How many s, p, d and f electrons does Ta⁴²⁺ have?

Ta⁴²⁺ (gallium-like tantalum) has 31 electrons and a fixed nucleus, with H = Σᵢ(−½∇ᵢ² − 73/rᵢ) + W (continuum, nonrelativistic, atomic units), where W sums 1/rᵢⱼ over 465 pairs. Let n count the electrons with orbital angular momentum l. Bound ⟨n⟩ in an exact ground state, of energy E.

Bounds are rounded outwards (lower ones down, upper ones up). The gap and percentages come from the printed numbers.

The Hartree–Fock determinant [Ar] 3d¹⁰ 4s² 4p ²P° gives E ≤ −13654. So for any number t, a lower bound L on H + tn gives, in the ground state, t⟨n⟩ ≥ L − E ≥ L + 13654. Smearing the 31 electrons to Gaussians of width s lowers their repulsion, and their difference from a screening charge (charges q shaped like exp(−r²/a²)) has a positive Coulomb energy. Dropping that square gives Onsager's inequality W ≥ Σᵢu(rᵢ) − D, with u(r) = maxₛ[Σq erf(r/√(a² + s²))/r − 1/(√(2π)s)] and D = ΣΣqq′/√(π(a² + a′²)). That leaves independent electrons, whose lowest levels we add up. At t = 0, (q, a) = (1.7, 0.02), (5.7, 0.057), (16.7, 0.15), (6.8, 0.32) gives D ≤ 2684.32 (the unrounded sum of self-energies near 57.6, 227, 742, 57.6 and cross terms near 181, 212, 40.7, 669, 135, 363). At a few radii, with one term for each Gaussian and the smeared electron's self-energy last, adding the terms as rounded:

r | best s | u(r) | screened charge 73 − ru
0.01 | 0.014 | 74 + 109 + 125 + 24 − 28 = 304 | 70.0
0.02 | 0.016 | 62 + 105 + 124 + 24 − 25 = 290 | 67.2
0.05 | 0.025 | 33.1 + 84.8 + 119.6 + 23.7 − 16.0 = 245.2 | 60.7
0.1 | 0.040 | 17.0 + 54.6 + 106.5 + 23.1 − 10.0 = 191.2 | 53.9
0.2 | 0.070 | 8.5 + 28.5 + 76.2 + 20.8 − 5.7 = 128.3 | 47.3
0.5 | 0.20 | 3.40 + 11.39 + 33.24 + 12.77 − 1.99 = 58.81 | 43.6
1 | 0.45 | 1.70 + 5.69 + 16.65 + 6.73 − 0.89 = 29.88 | 43.1

Lower bounds on the filled levels of −½∇² − 73/r + u are 1s² −2376.46, 2s² −456.04, 2p⁶ −441.81, 3s² −158.90, 3p⁶ −152.29, 3d¹⁰ −139.86, 4s² −78.14, 4p −75.23, so E ≥ −11177.51 − 2684.32 ≥ −13862. That gap, 208 or 1.5% of the upper bound's size, gets divided by t, so t can't be small, while a large t distorts the atom.

The term tn shifts every level of one l by t, so t > 0 bounds the count from below and t < 0 from above. Each time the screening is refitted and the levels are refilled. An l that the determinant leaves empty is only lowered. The table has the best t of a round series, and, if that gives information, a smaller and a larger one.

l | t | L | count
s | 150 | −13088 | ≥ 3.7
s | 300 | −12488 | ≥ 3.8
s | 700 | −11506 | ≥ 3.0
s | −50 | −14284 | ≤ 12.6
s | −100 | −14739 | ≤ 10.9
s | −200 | −16348 | ≤ 13.5
p | 30 | −13497 | ≥ 5.2
p | 70 | −13017 | ≥ 9.1
p | 150 | −12450 | ≥ 8.0
p | −30 | −14307 | ≤ 21.8
p | −70 | −14917 | ≤ 18.1
p | −150 | −16636 | ≤ 19.9
d | 30 | −13562 | ≥ 3.0
d | 70 | −13174 | ≥ 6.8
d | 150 | −13101 | ≥ 3.6
d | −30 | −14231 | ≤ 19.3
d | −70 | −14751 | ≤ 15.7
d | −150 | −16268 | ≤ 17.5
f | −30 | −13912 | ≤ 8.6
f | −70 | −14032 | ≤ 5.4
f | −150 | −15152 | ≤ 10.0

With the s levels lowered by 100, (q, a) = (1.8, 0.02), (6.2, 0.06), (17.6, 0.16), (5.4, 0.46) gives D ≤ 2584.67 and, per electron, the lower bounds 1s² −2480.51, 2s² −560.15, 2p⁶ −446.04, 3s² −261.74, 4s² −179.50, 3p⁶ −155.23, 5s² −147.12, 3d⁹ −143.10, so H + tn ≥ −12153.56 − 2584.67 ≥ −14739. Compared with t = 0, the filling has 2 more in 5s, with 1 fewer in 3d and 1 fewer in 4p. Hence the s count is ≤ (−14739 + 13654)/(−100) ≤ 10.9.

With the p levels lowered by 70, (q, a) = (1.7, 0.02), (6, 0.058), (14.2, 0.15), (9, 0.35) gives D ≤ 2498.97 and, per electron, the lower bounds 1s² −2386.12, 2p⁶ −520.51, 2s² −464.43, 3p⁶ −227.33, 3s² −163.65, 4p⁶ −147.05, 3d⁷ −145.70, so H + tn ≥ −12417.64 − 2498.97 ≥ −14917. Compared with t = 0, the filling has 5 more in 4p, with 3 fewer in 3d and 2 fewer in 4s. Hence the p count is ≤ (−14917 + 13654)/(−70) ≤ 18.1.

With the f levels lowered by 70, (q, a) = (1.6, 0.02), (5.7, 0.056), (15.6, 0.15), (8, 0.27) gives D ≤ 2706.04 and, per electron, the lower bounds 1s² −2377.32, 2s² −455.52, 2p⁶ −441.43, 3s² −157.88, 3p⁶ −151.27, 3d¹⁰ −138.84, 4f³ −133.30, so H + tn ≥ −11325.94 − 2706.04 ≥ −14032. Compared with t = 0, the filling has 3 more in 4f, with 2 fewer in 4s and 1 fewer in 4p. Hence the f count is ≤ (−14032 + 13654)/(−70) ≤ 5.4.

Taking the best rows, and that each count lies between 0 and 31:

l | determinant | certified
s | 2 + 2 + 2 + 2 | 3.8 to 10.9
p | 6 + 6 + 1 | 9.1 to 18.1
d | 10 | 6.8 to 15.7
f | 0 | 0.0 to 5.4

The lower bounds account for 19.7 of the 31 electrons, or 64%. The table shows a positive mean count for s, p and d, and leaves that open for f.